Anticommutation bounds for the Γ model on a 16-site fragment of the honeycomb lattice

With Pauli matrices X, Y, Z on 16 sites, H is the sum of
−YᵢZⱼ − ZᵢYⱼ on i–j = 1–2, 3–6, 4–5, 7–9, 10–11, 12–15, 13–14
−XᵢZⱼ − ZᵢXⱼ on i–j = 1–3, 2–4, 6–7, 8–10, 11–13, 15–16
−XᵢYⱼ − YᵢXⱼ on i–j = 4–7, 6–8, 9–11, 10–12, 13–16
Bound its lowest eigenvalue E₀.

Bounds, including those on the stars' eigenvalues, are rounded outwards (lower ones down, upper ones up). Percentages come from the printed bounds.

The 36 terms alone give E₀ ≥ −36×1 = −36. If strings P anticommute in pairs, (Σ cP)² = Σ c². Split H into such groups, and add up their minima:
  −Y₁Z₂ − Z₁X₃ ≥ −√2
  −Z₁Y₂ − X₁Z₃ ≥ −√2
  −Y₃Z₆ − X₆Z₇ − Y₆X₈ ≥ −√3
  −Z₃Y₆ − Z₆X₇ − X₆Y₈ ≥ −√3
  −Y₄Z₅ − X₂Z₄ − X₄Y₇ ≥ −√3
  −Z₄Y₅ − Z₂X₄ − Y₄X₇ ≥ −√3
  −Y₇Z₉ − Y₉X₁₁ ≥ −√2
  −Z₇Y₉ − X₉Y₁₁ ≥ −√2
  −Y₁₀Z₁₁ − X₈Z₁₀ − X₁₀Y₁₂ ≥ −√3
  −Z₁₀Y₁₁ − Z₈X₁₀ − Y₁₀X₁₂ ≥ −√3
  −Y₁₂Z₁₅ − X₁₅Z₁₆ ≥ −√2
  −Z₁₂Y₁₅ − Z₁₅X₁₆ ≥ −√2
  −Y₁₃Z₁₄ − X₁₁Z₁₃ − X₁₃Y₁₆ ≥ −√3
  −Z₁₃Y₁₄ − Z₁₁X₁₃ − Y₁₃X₁₆ ≥ −√3
So E₀ ≥ −6×√2 − 8×√3 ≥ −22.342.

Or split H into stars, each with half of each of one site's bonds. Their lowest eigenvalues are at least −1.367 for {1,2,3,8,9,12,15,16}, −1.708 for {4,6,7,10,11,13} and −1 for {5,14}, so E₀ ≥ −23.184.

From above, take a stabilizer state with Z₄Y₅ = Y₁₂Z₁₅ = Z₁₂Y₁₅ = Y₁₃Z₁₄ = X₁Z₃ = Z₁X₃ = X₂Z₄ = X₆Z₇ = Z₆X₇ = X₈Z₁₀ = Z₈X₁₀ = X₉Y₁₁ = Y₉X₁₁ = Y₁₃X₁₆ = +1. The other 22 terms average 0, as each anticommutes with one of these (Y₁Z₂ with X₁Z₃, Z₁Y₂ with X₁Z₃, Y₃Z₆ with X₁Z₃, Z₃Y₆ with Z₁X₃, Y₄Z₅ with X₂Z₄, Y₇Z₉ with X₆Z₇, Z₇Y₉ with Z₆X₇, Y₁₀Z₁₁ with X₈Z₁₀, …). So E₀ ≤ −14×1 = −14.

A Lanczos vector on 65,536 states certifies E₀ ≤ −19.71214. Relative to that upper bound, the groups are 13% off, the stars 18% and the stabilizer state 29%. A moment bound minimizes ⟨H⟩ requiring only ⟨O†O⟩ ≥ 0, for O in the span of 1 and:
  the 48 single Paulis (1080 moments after symmetry, 0.3 s): no gain over −36
  the 36 terms, knowing only which anticommute (Lovász): E₀ ≥ −22.284, 13% off
  the terms, with their true products (588 moments, 0.2 s): E₀ ≥ −22.284, 13% off

Uncertified means of each type of term:
term | Lovász | last relaxation | a ground state
YZ | 0.637 | 0.637 | 0.610
ZY | 0.637 | 0.637 | 0.616
XZ | 0.606 | 0.606 | 0.501
ZX | 0.606 | 0.606 | 0.515
XY | 0.609 | 0.609 | 0.478
YX | 0.609 | 0.609 | 0.530